# Decoupling the two spins with squares of Cholesky vectors: one C–C π bond and one C–H σ bond of the molecule BNC(=C)C

The molecule C₃H₈BN (SMILES BNC(=C)C, with its heavy atoms numbered from the left). Bond lengths in Å: C3–C4 1.33; C4–H10 1.08. We keep 4 electrons in 4 localized RHF/6-31G orbitals, and freeze the other 34. Filled in the mean field: 1 = σ(C4–H10), 2 = π(C3–C4). Empty: 3 = π*(C3–C4), 4 = σ*(C4–H10). The exchange integrals (pq|pq) listed below are rounded up, to keep the repulsion positive.

H = Σ h_pq E_pq + ½ Σ (pq|rs) (E_pq E_rs − δ_qr E_ps), where E_pq = a†_p↑ a_q↑ + a†_p↓ a_q↓. It is defined by these rounded integrals, in units of 5 millihartree, with h_pq = h_qp and (pq|rs) = (qp|rs) = (rs|pq). Any others are zero.
h11 = −421, h22 = −313, h33 = −239, h44 = −240, h14 = −29, h23 = 40
(11|11) = 137, (11|22) = 77, (11|33) = 74, (11|44) = 129, (22|22) = 90, (22|33) = 91, (22|44) = 77, (33|33) = 99, (33|44) = 74, (44|44) = 130
(12|12) = 5, (13|13) = 5, (14|14) = 32, (23|23) = 27, (24|24) = 3, (34|34) = 4
(11|23) = −21, (22|14) = 16, (22|23) = −2, (33|14) = 16, (33|23) = 6, (44|14) = −2, (44|23) = −21
(12|13) = −4, (12|24) = 3, (12|34) = −3, (13|24) = −3, (13|34) = 3, (14|23) = −7, (24|34) = −3

Proved bounds are rounded outwards, and the gaps between them come from the printed numbers. Means, estimates and other approximate numbers below are rounded one at a time, so a list of them can miss its exact total in the last digit, and one that shows as zero may just be small. The bounds and gains that are used to compare choices come from unrounded coefficients, so a proof with rounded ones can differ from them. Choices that are combined are tuned again together, so their gains do not simply add.

The aim is to bound the lowest energy E of 4 electrons from below. Every level has a state with two electrons of each spin. One spin then has 6 states, against 36 for both together. So the plan is to pay for the repulsion between opposite spins with squares, and to solve what is left for each spin exactly.

## A trial state

H is small enough to diagonalize numerically, so we use the ground state and its energy to choose a short trial state, allowing up to seven configurations and 26 determinants in all. For an upper bound, mix these configurations, where |2200⟩ means a†_1↑ a†_1↓ a†_2↑ a†_2↓ acting on the vacuum, and so on:
φ1 = |2200⟩
φ2 = |2020⟩
φ3 = |0202⟩
φ4 = |↑↓↑↓⟩ − |↑↓↓↑⟩ − |↓↑↑↓⟩ + |↓↑↓↑⟩
φ5 = |0022⟩
The determinant |2200⟩ has the energy −2·421 − 2·313 + 137 + 90 + 4·77 − 2·5 = −943. By the Slater–Condon rules, the lower triangle of ⟨φi|H + 943|φj⟩ is
φ1: 0
φ2: 27, 145
φ3: 32, 0, 359
φ4: 20, 2, 2, 910
φ5: 0, 32, 27, 20, 502
Take ψ = 50 φ1 − 9 φ2 − 4 φ3 − φ4 + φ5. Then ⟨ψ|H + 943|ψ⟩ = −20979 and ⟨ψ|ψ⟩ = 2602, so E ≤ −943 − 20979/2602 ≤ −951.06.

## The repulsion between the spins

For one spin, let δn1 be the occupation of orbital 1 less its value in φ1, let T12 = a†_1 a_2 + a†_2 a_1, and so on, and let X_pq be δn_p for p = q and T_pq for p < q. Then
H = −381 + H↑ + H↓ + C, with C = Σ (pq|rs) X_pq↑ X_rs↓.
Here H↑ has all the terms that act only on up electrons, along with the mean field of the down electrons in φ1, and likewise H↓. Eliminate δn4, since the δn add up to zero, and factorize C by Cholesky's method, each time taking the largest remaining diagonal element among the T that excite φ1. With the vectors rounded, and their weights lowered to keep the rest positive,
C = 31.8 L1↑ L1↓ + 25.3 L2↑ L2↓ + 4.9 L3↑ L3↓ + 1.2 L4↑ L4↓ + C′
L1 = T14 + 0.06 δn1 + 0.56 δn2 + 0.56 δn3 − 0.22 T23
L2 = T23 + 0.02 δn1 + 0.9 δn2 + 1.21 δn3
L3 = T13 − 0.8 T12 − 0.6 T24 + 0.6 T34
L4 = T24 + 0.52 T12 − 0.05 T13 − T34
Exact elimination shows that the matrix of C′ is positive too, so C′ is a sum of more such terms.

## The plain squares

The square (L↑ + L↓)² shows that L↑ L↓ ≥ −½ L↑² − ½ L↓². Using this for every term cancels the repulsion within each spin too, and leaves each spin the one-electron operator
F = −314.5 − 82.5 δn1 − 41.5 δn2 + 23.5 δn3 + 87.5 δn4 + T14 − 4.5 T23
Its lowest eigenvalue, rounded down and checked in exact arithmetic, gives Onsager's bound, E ≥ −381 − 2·314.82 = −1010.64, which is about 59.58 below the upper bound. In φ1, each T_ia from a filled to an empty orbital has ⟨T_ia²⟩ = 1, so these squares have the mean Σ (ia|ia) = 5 + 32 + 27 + 3 = 67.

## Squares that nearly vanish

Let A be the anti-Hermitian partner of L, with a†_i a_a − a†_a a_i in place of each such T_ia, and no other terms. Then L + A annihilates φ1. For any w > 0 and any y,
w |L↑ + y A↑ + L↓/4w|² = ½ L↑ L↓ + w |L↑ + y A↑|² + L↓²/16w,
where |B|² = B†B, and the same square with the spins exchanged pays for the other half. The plain square has w = ¼ and y = 0. With y near 1, a larger w lowers φ1 less, but lowers the state that L excites more. Suppose that L has the weight K, and that the state excited by its first T lies Δ above φ1 in F. If nothing else mattered, the best values would be w = √(Δ² + K²)/4K and y = Δ/√(Δ² + K²), and would raise the bound by K + Δ − √(Δ² + K²).

That estimate takes each vector alone, and ignores all other states and terms. The last column is what each really adds to those above it, with every w and y tuned (computed, not proved).

| vector | K | Δ | estimated w | estimated gain | computed gain |
| --- | --- | --- | --- | --- | --- |
| L1 | 31.8 | 170 | 1.4 | 28.85 | 28.67 |
| L2 | 25.3 | 65 | 0.7 | 20.55 | 17.95 |
| L3 | 4.9 | 106 | 5.4 | 4.79 | 6.81 |
| L4 | 1.2 | 129 | 26.9 | 1.19 | 0.55 |

Treat L1, L2, L3 and L4, and keep the plain squares for the rest. Each spin is then left with the matrix F − Σ K (w |L + y A|² + L²/16w − ½ L²). Rounding can spoil the best w and y, so for a proof we tune them three times, with different safety margins, and keep the best rounded set.
Tuning gives (w, y) = (0.91, 0.96) for L1, (w, y) = (0.47, 0.92) for L2, (w, y) = (1.69, 1.1) for L3 and (w, y) = (1.88, 0.74) for L4. With one spin's occupations written in a row, the diagonal elements of its matrix are then about
1100: −287.6, 1010: −283.5, 0110: −257.2, 1001: −217.0, 0101: −240.3, 0011: −269.4
Its lowest eigenvector has a weight of about 0.87 on the mean field, and its lowest eigenvalue is at least −287.84. So E ≥ −381 − 2·287.84 = −956.68.

The lower bound is at most 5.62 below the upper bound. Evaluating each nonnegative part in ψ shows where that slack lies.

| part | slack |
| --- | --- |
| the squares for L1 | 0.88 |
| the squares for L2 | 1.01 |
| the squares for L3 | 0.99 |
| the squares for L4 | 0.55 |
| the plain squares for the rest of C | 0.92 |
| each spin's matrix, above its lowest eigenvalue | 1.27 |

## Recentring

Each spin can now move away from the mean field without paying for the repulsion between the two spins' displacements. To make it pay, measure each X from a new centre x. Then
C = Σ (pq|rs) [(X↑ − x)_pq (X↓ − x)_rs + x_pq (X↑ + X↓ − x)_rs].
Treat the first term as before, with the same A, and give each spin its own linear term and half of the constant. The best centres are the means of the X in the lowest state, or mixture of states, that results.

In the present eigenvector, the largest means are about −0.12 for δn2, −0.16 for T14 and 0.64 for T23. A numerical search leads to the centres −0.01 for δn1, −0.06 for δn2, 0.06 for δn3 and 0.01 for δn4.
Tuning gives (w, y) = (0.94, 0.95) for L1, (w, y) = (0.5, 0.9) for L2, (w, y) = (1.73, 1.08) for L3 and (w, y) = (1.05, 0.87) for L4. With one spin's occupations written in a row, the diagonal elements of its matrix are then about
1100: −287.3, 1010: −283.4, 0110: −255.7, 1001: −214.9, 0101: −241.4, 0011: −270.4
Its lowest eigenvector has a weight of about 1.00 on the mean field, and its lowest eigenvalue is at least −287.28. So E ≥ −381 − 2·287.28 = −955.56.

The lower bound is at most 4.50 below the upper bound. Evaluating each nonnegative part in ψ shows where that slack lies.

| part | slack |
| --- | --- |
| the squares for L1 | 0.84 |
| the squares for L2 | 0.83 |
| the squares for L3 | 0.92 |
| the squares for L4 | 0.27 |
| the plain squares for the rest of C | 0.91 |
| each spin's matrix, above its lowest eigenvalue | 0.72 |
| rounding of the total and of the rows above | 0.01 |

## Result

So −955.56 ≤ E ≤ −951.06 is proved for this Hamiltonian. The window is 4.50 wide (about 23 millihartree), against the 8.06 by which the upper bound lies below the mean-field determinant. Diagonalizing in floating point gives E ≈ −951.20, which isn't part of the proof.

# The same method for one C–N σ bond and one N–H σ bond of oxaziridine with its N–H6 bond stretched to 1.60 Å

Oxaziridine (CH₃NO, SMILES C1NO1), with its N–H6 bond stretched from 1.02 to 1.60 Å. Bond lengths in Å: C–N 1.41. We keep 4 electrons in 4 localized RHF/def2-SVP orbitals, and freeze the other 20. Filled in the mean field: 1 = σ(C–N), 2 = σ(N–H6). Empty: 3 = σ*(N–H6), 4 = σ*(C–N). The exchange integrals (pq|pq) listed below are rounded up, to keep the repulsion positive.

H = Σ h_pq E_pq + ½ Σ (pq|rs) (E_pq E_rs − δ_qr E_ps), where E_pq = a†_p↑ a_q↑ + a†_p↓ a_q↓. It is defined by these rounded integrals, in millihartree, with h_pq = h_qp and (pq|rs) = (qp|rs) = (rs|pq). Any others are zero.
h11 = −2415, h22 = −1923, h33 = −1550, h44 = −1394, h12 = −109, h13 = −36, h14 = 234, h23 = −312, h24 = 34, h34 = 37
(11|11) = 748, (11|22) = 427, (11|33) = 420, (11|44) = 654, (22|22) = 558, (22|33) = 540, (22|44) = 394, (33|33) = 560, (33|44) = 392, (44|44) = 637
(12|12) = 24, (13|13) = 20, (14|14) = 167, (23|23) = 181, (24|24) = 15, (34|34) = 17
(11|12) = 9, (11|13) = 2, (11|14) = −57, (11|23) = 148, (11|24) = −22, (22|12) = 26, (22|13) = 20, (22|14) = −95, (22|23) = 37, (22|24) = −2, (22|34) = −4, (33|12) = 18, (33|13) = 14, (33|14) = −102, (33|23) = 18, (33|24) = 1, (33|34) = 1, (44|12) = 1, (44|13) = −2, (44|14) = −15, (44|23) = 135, (44|24) = −17, (44|34) = 5
(12|13) = 20, (12|14) = −13, (12|23) = 7, (12|24) = −13, (12|34) = −16, (13|14) = −6, (13|24) = −13, (13|34) = −16, (14|23) = −61, (14|24) = −8, (14|34) = −5, (23|24) = −5, (23|34) = 6, (24|34) = 14

The aim is to bound the lowest energy E of 4 electrons from below. Every level has a state with two electrons of each spin. One spin then has 6 states, against 36 for both together.

## A trial state

H is small enough to diagonalize numerically, so we use the ground state and its energy to choose a short trial state, allowing up to seven configurations and 26 determinants in all. For an upper bound, mix these configurations, where |↑↓20⟩ means a†_1↑ a†_2↓ a†_3↑ a†_3↓ acting on the vacuum, and so on:
φ1 = |2200⟩
φ2 = |2020⟩
φ3 = |0202⟩
φ4 = |↑↑↓↓⟩ − 2|↑↓↑↓⟩ + |↑↓↓↑⟩ + |↓↑↑↓⟩ − 2|↓↑↓↑⟩ + |↓↓↑↑⟩
φ5 = |0022⟩
φ6 = |↑↓20⟩ − |↓↑20⟩
φ7 = |20↑↓⟩ − |20↓↑⟩
The determinant |2200⟩ has the energy −2·2415 − 2·1923 + 748 + 558 + 4·427 − 2·24 = −5710. By the Slater–Condon rules, the lower triangle of ⟨φi|H + 5710|φj⟩ is
φ1: 0
φ2: 181, 728
φ3: 167, 0, 1817
φ4: −366, −270, −270, 16974
φ5: 0, 167, 181, −366, 2553
φ6: 0, −128, 0, −234, −16, 2004
φ7: −10, 88, 0, 438, 12, −38, 2108
Take ψ = 200 φ1 − 46 φ2 − 18 φ3 + 3 φ4 + 5 φ5 − 2 φ6 + 2 φ7. Then ⟨ψ|H + 5710|ψ⟩ = −2665321 and ⟨ψ|ψ⟩ = 42589, so E ≤ −5710 − 2665321/42589 ≤ −5772.5.

## The repulsion between the spins

For one spin, let δn1 be the occupation of orbital 1 less its value in φ1, let T12 = a†_1 a_2 + a†_2 a_1, and so on, and let X_pq be δn_p for p = q and T_pq for p < q. Then
H = −2160 + H↑ + H↓ + C, with C = Σ (pq|rs) X_pq↑ X_rs↓.
Eliminate δn4, since the δn add up to zero, and factorize C by Cholesky's method, each time taking the largest remaining diagonal element among the T that excite φ1. With the vectors rounded, and their weights lowered to keep the rest positive,
C = 179 L1↑ L1↓ + 145 L2↑ L2↓ + 19 L3↑ L3↓ + 5 L4↑ L4↓ + C′
L1 = T23 + 0.07 δn1 − 0.54 δn2 − 0.65 δn3 + 0.04 T12 − 0.34 T14 − 0.03 T24 + 0.03 T34
L2 = T14 − 0.26 δn1 − 0.77 δn2 − 0.87 δn3 − 0.07 T12 − 0.04 T13 − 0.07 T24 − 0.02 T34
L3 = T13 + 0.13 δn1 + 0.89 δn2 + 0.55 δn3 + 0.99 T12 − 0.01 T14 − 0.68 T24 − 0.82 T34
L4 = T24 − 1.05 δn1 + 2.95 δn2 + 2.39 δn3 − 0.13 T12 − 0.09 T13 + 0.04 T14 + 0.07 T23 + 0.63 T34
Exact elimination shows that the matrix of C′ is positive too, so C′ is a sum of more such terms.

## The plain squares

The square (L↑ + L↓)² shows that L↑ L↓ ≥ −½ L↑² − ½ L↓². Using this for every term cancels the repulsion within each spin too, and leaves each spin the one-electron operator
F = −1966.5 − 544.5 δn1 − 342 δn2 − 19 δn3 + 284 δn4 − 52.5 T12 − T13 − 19.5 T14 + 13.5 T23 − T24 + 31.5 T34
Its lowest eigenvalue, rounded down and checked in exact arithmetic, gives Onsager's bound, E ≥ −2160 − 2·1967.6 = −6095.2, which is about 322.7 below the upper bound. In φ1, each T_ia from a filled to an empty orbital has ⟨T_ia²⟩ = 1, so these squares have the mean Σ (ia|ia) = 20 + 167 + 181 + 15 = 383.

## Squares that nearly vanish

The last column is what each really adds to those above it, with every w and y tuned (computed, not proved).

| vector | K | Δ | estimated w | estimated gain | computed gain |
| --- | --- | --- | --- | --- | --- |
| L1 | 179 | 323 | 0.5 | 132.7 | 136.9 |
| L2 | 145 | 828.5 | 1.5 | 132.4 | 122.6 |
| L3 | 19 | 525.5 | 6.9 | 18.7 | 29.5 |
| L4 | 5 | 626 | 31.3 | 5.0 | 2.8 |

Treat L1, L2, L3 and L4, and keep the plain squares for the rest.
Tuning gives (w, y) = (0.44, 0.79) for L1, (w, y) = (1.15, 1) for L2, (w, y) = (1.18, 1.22) for L3 and (w, y) = (0.82, 0.86) for L4. With one spin's occupations written in a row, the diagonal elements of its matrix are then about
1100: −1821, 1010: −1788, 0110: −1634, 1001: −1513, 0101: −1735, 0011: −1800
Its lowest eigenvector has a weight of about 0.89 on the mean field, and its lowest eigenvalue is at least −1822.1. So E ≥ −2160 − 2·1822.1 = −5804.2.

The lower bound is at most 31.7 below the upper bound.

| part | slack |
| --- | --- |
| the squares for L1 | 5.0 |
| the squares for L2 | 3.1 |
| the squares for L3 | 7.8 |
| the squares for L4 | 1.6 |
| the plain squares for the rest of C | 7.8 |
| each spin's matrix, above its lowest eigenvalue | 6.4 |

## Recentring

Each spin can now move away from the mean field without paying for the repulsion between the two spins' displacements. To make it pay, measure each X from a new centre x.

In the present eigenvector, the largest means are about −0.19 for T13, 0.22 for T23 and −0.16 for T24. A numerical search leads to the centres −0.01 for δn1, −0.08 for δn2, 0.08 for δn3, 0.01 for δn4, 0.03 for T12, −0.01 for T13, 0.01 for T14 and −0.01 for T24.
Tuning gives (w, y) = (0.47, 0.79) for L1, (w, y) = (1.12, 0.98) for L2, (w, y) = (0.96, 1.18) for L3 and (w, y) = (0.84, 0.94) for L4. With one spin's occupations written in a row, the diagonal elements of its matrix are then about
1100: −1819, 1010: −1791, 0110: −1601, 1001: −1489, 0101: −1697, 0011: −1745
Its lowest eigenvector has a weight of about 1.00 on the mean field, and its lowest eigenvalue is at least −1819.6. So E ≥ −2160 − 2·1819.6 = −5799.2.

The lower bound is at most 26.7 below the upper bound.

| part | slack |
| --- | --- |
| the squares for L1 | 3.9 |
| the squares for L2 | 3.1 |
| the squares for L3 | 6.7 |
| the squares for L4 | 1.4 |
| the plain squares for the rest of C | 7.6 |
| each spin's matrix, above its lowest eigenvalue | 3.8 |
| rounding of the total and of the rows above | 0.2 |

## Result

So −5799.2 ≤ E ≤ −5772.5 is proved for this Hamiltonian. The window is 26.7 millihartree wide, against the 62.5 by which the upper bound lies below the mean-field determinant. Diagonalizing in floating point gives E ≈ −5773.2, which isn't part of the proof.